Blume–Capel model on the tetragonal lattice of chains, with J₁, J₂, J₃′ and D

The infinite tetragonal lattice of chains consists of the integer points (x, y, z), with metric R² = 3x² + 3y² + z². Each site has a spin S = 0 or ±1, and H = Σ J SᵢSⱼ + Σ D Sᵢ², counting each pair once, with couplings labelled by symmetry class.

class | R² | example | pairs per site
1 | 1 | (0,0,0) to (0,0,1) | 1
2 | 3 | (0,0,0) to (1,0,0) | 2
3′ | 4 | (0,0,0) to (0,0,2), Δz = ±2 | 1

Bound the ground-state energy per site, E₀, for (J₁, J₂, J₃′, D) = (5, 2, 3, 6), (5, −1, 3, 4), (−3, 1, 1, 3) and (4, 2, 3, 2).

With spatial averages Q = ⟨S²⟩ and C = ⟨SᵢSⱼ⟩, the energy per site is E = J₁C₁ + 2J₂C₂ + J₃′C₃′ + DQ. An inequality that holds in every state of a small cluster can be averaged over all the cluster's symmetry images. That makes it a linear constraint on these moments in any configuration, periodic or not. Below, a, b, c, … are the values on a cluster's sites, in order, and brackets give the classes of their pairs. Each step adds a constraint that the last optimum violates, and minimizes E again. The steps were picked from a wider search, with the final certificate known.

For (5, 2, 3, 6), E = 6Q + 5C₁ + 4C₂ + 3C₃′. Term by term, E ≥ −12 at the moments (Q, C₁, C₂, C₃′) = (0, −1, −1, −1).
On the pair a (0,0,0), b (0,0,1) [in class 1], a² + b² + 2ab ≥ 0 in all 3² states, so L₁ = Q + C₁ ≥ 0. It was −1 at the last optimum; now linear programming gives E ≥ −7 at (0, 0, −1, −1).
On (0,0,0), (1,0,0) [in class 2], a² + b² + 2ab ≥ 0 in all 3² states, so L₂ = Q + C₂ ≥ 0. It was −1; now E ≥ −6 at (1, −1, −1, −1).
On the straight row a (0,0,0), b (0,0,1), c (0,0,2) [ab, bc in class 1; ac in 3′], a² + 2b² + c² + 3ab + 2ac + 3bc ≥ 0 in all 3³ states, so L₃ = 2Q + 3C₁ + C₃′ ≥ 0. It was −2; now E ≥ −8/3 at (1, −1/3, −1, −1).
On the sites of L₃, a² + c² + ab + 2ac + bc ≥ 0 in all 3³ states, so L₄ = Q + C₁ + C₃′ ≥ 0. It was −1/3; now E ≥ −2 at (1, −1/2, −1, −1/2).
On the sites of L₃, ab + ac + bc ≥ −1 in all 3³ states, so L₅ = 1 + 2C₁ + C₃′ ≥ 0. It was −1/2; now E ≥ −4/3 at (2/3, −1/3, −2/3, −1/3).
The certificate is E + 4/3 = 4L₂ + (1/3)L₃ + (4/3)L₄ + (4/3)L₅, in which no term is negative. From above, a search of periodic cells suggests S = −1 where 3x + 3y + 2z ≡ 0, 1 mod 6; S = +1 for 3, 4; otherwise S = 0 (6-site cell). Per cell SᵢSⱼ sums to −2 over 6, −8 over 12 and −2 over 6 pairs, which matches the optimum, so E₀ = −4/3.
Relative to the ordering energy (a uniformly random configuration’s energy minus this one’s), 4 + 4/3 = 16/3, the gap went 200%, 106%, 88%, 25%, 13%, 0, and dropping one constraint reopens it to 50% (L₂), 3.1% (L₃), 13% (L₄) or 13% (L₅). For general couplings the multipliers are 2J₂ on L₂, (J₁ − 2J₂ − 2J₃′ + D)/3 on L₃, (4J₃′ + D − 2J₁ − 2J₂)/3 on L₄ and (J₁ + 4J₂ + J₃′ − 2D)/3 on L₅. Varying D alone, the proof holds for 5 ≤ D ≤ 8. Below 5 the structure is beaten by S = −1 where 2x + 2y + z ≡ 0, 1 mod 4; otherwise S = +1 (4-site cell), with moments (1, 0, −1, −1).

For (5, −1, 3, 4), E = 4Q + 5C₁ − 2C₂ + 3C₃′. With L₁ to L₅, E ≥ −2 at (0, 0, 1, 0).
On the sites of L₂, the integer N = a−b has ⟨N⟩ = 0 and ⟨N²⟩ = 2Q − 2C₂, so N(N−1) ≥ 0 gives L₆ = Q − C₂ ≥ 0. It was −1; now E ≥ −4/3 at (2/3, −1/3, 2/3, −1/3).
The certificate is E + 4/3 = (1/3)L₃ + (4/3)L₄ + (4/3)L₅ + 2L₆. Take S = −1 where z ≡ 0 mod 3; S = +1 for 2; otherwise S = 0 (3-site cell). Per cell SᵢSⱼ sums to −1 over 3, 4 over 6 and −1 over 3 pairs, which matches the optimum, so E₀ = −4/3.
Relative to the ordering energy, 8/3 + 4/3 = 4, the gap went 17%, 0, and dropping one constraint reopens it to 4.2% (L₃), 17% (L₄), 17% (L₅) or 17% (L₆). The simpler choice of S = −1 where z ≡ 0 mod 2; otherwise S = +1 (2-site cell) has moments (1, −1, 1, 1), so the certificate's nonzero term is L₄ = 1, and it lies (4/3)·1 = 4/3 above the lower bound.

For (−3, 1, 1, 3), E = 3Q − 3C₁ + 2C₂ + C₃′. With L₁ to L₆, E ≥ −4 at (0, 1, 0, −1).
On the sites of L₁, (a−b)(a−b−1) ≥ 0 gives L₇ = Q − C₁ ≥ 0. It was −1; now E ≥ −3 at (1, 1, −1, −1).
On the sites of L₃, (a−2b+c)(a−2b+c−1) ≥ 0 gives L₈ = 3Q − 4C₁ + C₃′ ≥ 0. It was −2; now E ≥ −3/2 at (1, 1/2, −1, −1).
On the sites of L₃, −ab + ac − bc ≥ −1 in all 3³ states, so L₉ = 1 − 2C₁ + C₃′ ≥ 0. It was −1; now E ≥ −1 at (1, 1, −1, 1).
The certificate is E + 1 = 2L₂ + L₇ + L₉. Take S = −1 where x + y ≡ 0 mod 2; otherwise S = +1 (2-site cell). Per cell SᵢSⱼ sums to 2 over 2, −4 over 4 and 2 over 2 pairs, which matches the optimum, so E₀ = −1.
Relative to the ordering energy, 2 + 1 = 3, the gap went 100%, 67%, 17%, 0, and dropping one constraint reopens it to 33% (L₂) or 17% (L₉). Dropping just L₇ costs nothing. For general couplings the multipliers are 2J₂ on L₂, 4J₂ − 3J₁ − 6J₃′ − 2D on L₇, J₁ − 2J₂ + 2J₃′ + D on L₈ and 2J₂ − J₁ − J₃′ − D on L₉. Varying J₂ alone, the proof holds for 3/4 ≤ J₂ ≤ 1.

For (4, 2, 3, 2), E = 2Q + 4C₁ + 4C₂ + 3C₃′. With L₁ to L₉, E ≥ −5 at (1, 0, −1, −1).
The certificate is E + 5 = 2L₂ + 2L₅ + 2(1 + C₂) + (1 + C₃′). Take S = −1 where 2x + 2y + z ≡ 0, 1 mod 4; otherwise S = +1 (4-site cell). Per cell SᵢSⱼ sums to 0 over 4, −8 over 8 and −4 over 4 pairs, which matches the optimum, so E₀ = −5.
Relative to the ordering energy, 4/3 + 5 = 19/3, dropping one constraint reopens the gap to 7.9% (L₅). Dropping just L₂ costs nothing. As C₁ = (1/2)L₅ − (1/2)(1 + C₃′), any configuration within ε of E₀ has −(1/2)ε ≤ C₁ ≤ (1/4)ε.

The searches whose results were kept took 0.04 s, with candidate clusters and inequalities already listed.